Moment hierarchy for the spin-1/2 Heisenberg model on the anisotropic J₁–J₂ square lattice, J = (0.6, 1, 0.2)

Spins 1/2 sit on the infinite anisotropic J₁–J₂ square lattice (chains coupled by rungs and diagonals). Its 2D cell has one site (A), and A(1,0) is A shifted by (1,0) cells. Each cell's four bonds form three symmetry classes:
class 1, J₁ = 0.6: A–A(1,0) (making chains)
class 2, J₂ = 1: A–A(0,1) (making chains)
class 3, J₃ = 0.2: A–A(1,1), A–A(1,−1) (second neighbours, making separate nets)
H = Σ J Sᵢ·Sⱼ counts each bond once, with ħ = 1. Bound the ground-state energy per site, e.

Bounds and proved ranges are rounded outwards (lower ends down, upper ends up), and a tiny safety margin can shift even round values. Gaps and percentages come from the printed numbers.

Let c₁, c₂, c₃ be the means of ⟨S·S⟩ over each class. Then e = 0.6 c₁ + c₂ + 0.4 c₃. Squares give a first bound. Their four-spin terms cancel by S×S = iS, and an unbonded pair is given its extreme S·S.
Let S be A's spin, and L₁ the sum over A(1,0), A(−1,0), L₂ the sum over A(0,1), A(0,−1) and L₃ the sum over A(1,1), A(−1,−1), A(1,−1), A(−1,1). For U = −2.1 S − 0.25 L₁ − 0.5 L₂ − 0.02 L₃ + iS×(0.51 L₁ + L₂ + 0.03 L₃) and V = 1.05 + S·(0.51 L₁ + L₂ + 0.03 L₃),
  0 ≤ U†·U + V² = 4.41 + 3.7479 S·L₁ + 6.4 S·L₂ + 0.2709 S·L₃ + 0.257575 L₁² + 1.015 L₁·L₂ + 0.03295 L₁·L₃ + L₂² + 0.065 L₂·L₃ + 0.001075 L₃².
On average S·L₁ = 2c₁, S·L₂ = 2c₂, S·L₃ = 4c₃, L₁² ≤ 2, L₁·L₂ = 4c₃, L₁·L₃ ≤ 1 + 4c₂, L₂² ≤ 2, L₂·L₃ ≤ 1 + 4c₁ and L₃² ≤ 6, so 7.7558 c₁ + 12.9318 c₂ + 5.1436 c₃ ≥ −7.02955.
Multiplying by 0.07733 gives e ≥ −0.5436 + R, with the remainder R = 0.00025 c₁ − 0.00002 c₂ + 0.00225 c₃ (rounded away from zero). Since c₁ ≥ −3/4, c₂ ≤ 1/4 and c₃ ≥ −3/4, R ≥ −0.00188. So e ≥ −0.5455.

Any state bounds e from above. These repeat a unit along the given cell vectors, perhaps with commuting or disjoint gates on top, so that interval arithmetic can evaluate them on the infinite lattice.
optimized unit | repeated by | e ≤
two unentangled spins | (1,1) (1,−1) | −0.3 + 10⁻⁶
two spins with 8 commuting gates exp(−iθSᶻSᶻ), one a bond, in local axes | (1,1) (1,−1) | −0.4452
one 16-site cluster | (4,0) (0,4) | −0.4406
one 16-site cluster joined by three 4-site gates | (4,0) (0,4) | −0.4695

The matrix ⟨P†Q⟩ over any list of operators is positive semidefinite in every state. A ground state averaged over symmetries keeps its energy, so entries can be equated under translations and 4 point operations, and many vanish or coincide by spin symmetries and time reversal. Optimizing over the remaining entries, or moments, is a semidefinite program, whose dual certificate is verified in interval arithmetic. The list is centred on A, with 1 included, and reach is the sum of an operator's sites' distances from the centre, in bonds. For example, with A, A(1,0), A(0,1) as sites 0 to 2, the matrix's real part, summed over components, includes
P \ Q | S₀ | S₁ | S₂ | iS₀×S₁ | iS₀×S₂
S₀ | 3/4 | c₁ | c₂ | −c₁ | −c₂
S₁ | c₁ | 3/4 | c₃ | c₁ | 0
S₂ | c₂ | c₃ | 3/4 | 0 | c₂
iS₀×S₁ | −c₁ | c₁ | 0 | 3/8 − (1/2)c₁ | (1/2)c₃
iS₀×S₂ | −c₂ | 0 | c₂ | (1/2)c₃ | 3/8 − (1/2)c₂

rung | operators added (how many) | moments | e ≥ | relative gap to −0.4695 | uncertified c₁, c₂, c₃ | seconds
1 | Sᵢ to reach 1 (9) | 8 | −0.9001 | 92% | −0.75, −0.75, 0.75 | <0.1
2 | Sᵢ to reach 3 (49) | 48 | −0.9001 | 92% | −0.75, −0.75, 0.75 | <0.1
3 | Sᵢ·Sⱼ on bonds to reach 4 (72) | 188 | −0.5884 | 25% | −0.07, −0.55, 0.02 | <0.1
4 | Sᵢ×Sⱼ on bonds to reach 4 (72) | 453 | −0.5122 | 9.1% | −0.22, −0.44, 0.14 | 0.3
5 | rank-2 SᵢSⱼ on bonds to reach 4 (72) | 453 | −0.5122 | 9.1% | −0.22, −0.44, 0.14 | 0.4
6 | products of spins two steps apart to reach 2 (96) | 1046 | −0.5079 | 8.2% | −0.21, −0.43, 0.13 | 1
7 | three-spin products to reach 2 (112) | 1249 | −0.4992 | 6.3% | −0.21, −0.43, 0.14 | 2
8 | Sᵢ·Sⱼ on bonds to reach 6 (156); Sᵢ×Sⱼ on bonds to reach 6 (156); rank-2 SᵢSⱼ on bonds to reach 6 (156); three-spin products to reach 3 (320) | 4122 | −0.4927 | 4.9% | −0.21, −0.42, 0.14 | 56
Rank 2 is the symmetric traceless part of the tensor product, and pairs two steps apart get all three products. Three-spin products live on connected triples, as Sᵢ(Sⱼ·Sₖ) and Sᵢ·(Sⱼ×Sₖ). The levels of a two-arm star require 2c₂ ≥ −1, but rungs 1, 2 and 3 have −1.50, −1.50 and −1.10. Rung 4 has −0.88.

Starting from rung 7's −0.4992, each group of operators is either dropped or extended by one shell, and the extensions' gains were used to choose rung 8:
operators | e ≥ if dropped | next reach (how many) | moments | e ≥ if extended
Sᵢ | −0.5100 | 4 (81) | 1779 | −0.4982
Sᵢ·Sⱼ on bonds | −0.4995 | 5 (128) | 1532 | −0.4980
Sᵢ×Sⱼ on bonds | −0.5081 | 5 (128) | 1813 | −0.4957
rank-2 SᵢSⱼ on bonds | −0.4992 | 5 (128) | 2096 | −0.4992
products of spins two steps apart | −0.5016 | 3 (216) | 1763 | −0.4985
three-spin products | −0.5079 | 3 (320) | 2858 | −0.4949
Dropping Sᵢ costs most, 0.0108 or 36% of that rung's gap. Of the extensions that were run, that of three-spin products gains most, 0.0043 or 14% of that rung's gap. Adding Sᵢ·Sⱼ on bonds gained 0.3117 at first, but only 0.0003 of that is lost by dropping them now.

Rung 8 raises the −0.5455 worked out above to −0.4927, with a separate certificate that isn't printed. So −0.4927 ≤ e ≤ −0.4695, which is 0.1695 to 0.1927 below the unentangled state's −0.3. Diagonalizing 18 sites with periods (3,3) (3,−3) gives an uncertified −0.4926. Minimizing and maximizing a mean under rung 7 and e ≤ −0.4695 bounds it too.
symmetry-averaged mean | rung 8, uncertified | best trial state | proved range
c₁ | −0.211 | −0.228 | −0.360 to 0.008
c₂ | −0.422 | −0.396 | −0.468 to −0.322
c₃ | 0.141 | 0.159 | −0.036 to 0.220
S·S on A–A(2,0) (2 steps) | 0.104 | not run | −0.180 to 0.217
S·S on A–A(0,2) (2 steps) | 0.187 | not run | 0.055 to 0.245
S·S on A–A(3,0) (3 steps) | −0.108 | not run | ≥ −0.344
S·S on A–A(0,3) (3 steps) | −0.182 | not run | not run
S·S on A–A(4,0) (4 steps) | 0.116 | not run | not run

At other values of J₁, rung 7 and a state with commuting gates, its repeating unit and angles chosen afresh for each row, give these bounds, beside the rung's uncertified means:
J₁ | e ≥ | e ≤ | relative gap | c₁ | c₂ | c₃ | S·S on A–A(2,0)
0 | −0.5113 | −0.4690 | 9.0% | 0.16 | −0.44 | −0.18 | 0.12
0.2 | −0.4833 | −0.4341 | 11% | 0.12 | −0.46 | −0.13 | 0.08
0.4 | −0.4720 | −0.4074 | 16% | −0.04 | −0.46 | 0.01 | 0.01
0.8 | −0.5499 | −0.4947 | 11% | −0.29 | −0.39 | 0.17 | 0.14
1 | −0.6139 | −0.5544 | 11% | −0.34 | −0.34 | 0.18 | 0.17
1.4 | −0.7638 | −0.6924 | 10% | −0.40 | −0.28 | 0.18 | 0.19